TM gap above band 3 of a hexagonal photonic crystal of round rods, with plane group p6

Light in the plane of an infinite crystal obeys −∇²E = (2πν)² εE, for the field perpendicular to the plane, where ν is 1 over the vacuum wavelength. The cell is spanned by two unit vectors 120° apart. With centres in fractional coordinates, ε = 16 in discs of radius 0.09 centred at (1/15, 0.4), (1/3, 14/15), (0.4, 1/3), (0.6, 2/3), (2/3, 1/15) and (14/15, 0.6); and ε = 2 elsewhere. Bound max ν₃(k) and min ν₄(k) over the Brillouin zone.

Bounds, including that on |k|, are rounded outwards (lower ones down, upper ones up). So are the percentages that bound gap/midgap, which come from the printed bounds on ν.

Wave vectors are listed in the reciprocal basis, so exp(2πi G·r) is periodic for integers G = (h, j), and |G|² = (4/3)[h² + hj + j²]. The discs fill f = 6×π×0.09²/(√3/2) ≈ 0.1763 of the cell. So ε has mean 4.468 and Fourier coefficients 14 × f F S, where F = 2J₁(x)/x at x = 2π|G| × radius, and S is the mean of exp(−2πi G·r) over the centres. These are the first few, with each entry calculated from unrounded values:

G | G² | x | F | S | coefficient
(1, 0) | 4/3 | 0.65 | 0.948 | −0.132 | −0.308
(1, 1) | 4 | 1.13 | 0.848 | −0.396 | −0.829
(2, 0) | 16/3 | 1.31 | 0.801 | 0.159 | 0.315
(1, 2) | 28/3 | 1.73 | 0.671 | 0.631 | 1.044
(2, 1) | 28/3 | 1.73 | 0.671 | −0.373 | −0.617
(3, 0) | 12 | 1.96 | 0.591 | 0.539 | 0.787
(2, 2) | 16 | 2.26 | 0.483 | −0.348 | −0.414

Write [g] for a function's matrix in the kept plane waves. Ritz's method, with [ε], gives upper bounds. By Cauchy–Schwarz, multiplication by a positive g is at least the operator that is [1/g]⁻¹ on those waves and 0 on the rest. Apply that to g = c − ε, with a constant c > 16. The omitted waves then decouple and see ε = c. So replacing [ε] by c − [1/g]⁻¹ gives lower bounds, so long as each omitted wave has |k + G|² ≥ cν².

Symmetry and time reversal leave 1/6 of the zone, a triangle with corners Γ = (0, 0), K′ = (2/3, −1/3) and K = (1/3, 1/3). There |k| ≤ 0.667, so c = (least omitted |G| − 0.667)²/0.57², rounded down, serves up to ν = 0.57. Where a coarse search puts the edges:

waves | next G² | c | ν₃ at Γ | ν₄ at M = (1/2, 0) | time
13 | 16/3 | 8.3 | ≤ 0.468, no lower bound | ≤ 0.511, no lower bound | 5 ms
43 | 52/3 | 37.6 | [0.426, 0.450] | [0.455, 0.479] | 12 ms
121 | 48 | 120 | [0.4423, 0.4449] | [0.4706, 0.4732] | 31 ms
349 | 388/3 | 352 | [0.44411, 0.44461] | [0.47233, 0.47283] | 0.4 s

With 349 waves, the symmetry points and corners have:

k | vacuum ν² | ν₃ | ν₄
Γ | 0, 4/3 (×6) | [0.444, 0.445] | [0.482, 0.483]
M = (1/2, 0) | 1/3 (×2), 1 (×2) | [0.408, 0.409] | [0.472, 0.473]
K′ | 4/9 (×3), 16/9 (×3) | [0.321, 0.323] | [0.527, 0.529]

The quadratic form is convex in k. So on a triangle, the top Ritz value in the centre's three lowest states is greatest at a corner, and bounds ν₃ from above. Five triangles give ν₃ ≤ 0.4695:

corners | its ν there
Γ, (1/3, −1/6), (1/6, 1/6) | 0.4695, 0.4292, 0.4292
(1/6, 1/6), (1/3, −1/6), (1/3, 1/12) | 0.4128, 0.4455, 0.4061
(1/6, 1/6), (1/3, 1/12), K | 0.3986, 0.4060, 0.3262
(1/3, −1/6), (1/2, 0), K | 0.4651, 0.4140, 0.3651
(1/3, −1/6), K′, (1/2, 0) | 0.4000, 0.3271, 0.4301

For ν₄, take the lower-bound form, replace it by its tangent in k at the centre, and add a large penalty, of rank three, on its own three lowest states there. The least eigenvalue is then at most ν₄², and concave in k, so it's least at a corner. Five triangles give ν₄ ≥ 0.4461, as the worst cell keeps the better bound that the same test gave on a larger cell, from which it was cut:

corners | its ν there | bound kept from a larger cell
Γ, (1/3, −1/6), (1/6, 1/6) | 0.4682, 0.4723, 0.4720 | –
(1/6, 1/6), (1/3, −1/6), K | 0.4969, 0.4183, 0.5125 | 0.4461 on Γ, (1/3, −1/6), K
(1/3, −1/6), (1/2, 0), (1/3, 1/12) | 0.4843, 0.4669, 0.4646 | –
(1/3, −1/6), K′, (1/2, 0) | 0.4930, 0.5223, 0.4510 | –
(1/3, 1/12), (1/2, 0), K | 0.4806, 0.4558, 0.5212 | –

Now bisect the worst cell repeatedly, each half keeping its parent's bound if that is better.

triangles | max ν₃ ≤ | min ν₄ ≥ | gap/midgap ≥ | time
1 + 1 | 0.4978 | 0.4455 | not proved | 74 ms
5 + 5 | 0.4695 | 0.4461 | not proved | 0.5 s
20 + 20 | 0.4448 | 0.4657 | 4.5% | 1.9 s
80 + 80 | 0.4447 | 0.4722 | 5.9% | 7.3 s
80 + 240 | 0.4447 | 0.4723 | 6.0% | 20 s

So 0.4447 < ν < 0.4723 has no TM mode. Conversely ν₃ ≥ 0.44411 at Γ and ν₄ ≤ 0.47283 at M = (1/2, 0), which encloses both edges and limits the ratio to 6.3%. Before rounding, the cutoff's uncertainty in those two levels makes up nearly all of the enclosures' combined width. Those two Ritz states hold 84% and 74% of their electric energy where ε = 16.

TE modes fill this gap: band 2 runs from below 0.361 at M = (1/2, 0) to above 0.569 at Γ.

With 151 waves and other sizes:

radius | max ν₃ | min ν₄
0.075 | [0.488, 0.493] | [0.513, 0.518]
0.085 | [0.456, 0.460] | [0.483, 0.487]
0.095 | [0.428, 0.432] | [0.456, 0.461]
0.105 | [0.404, 0.408] | [0.433, 0.437]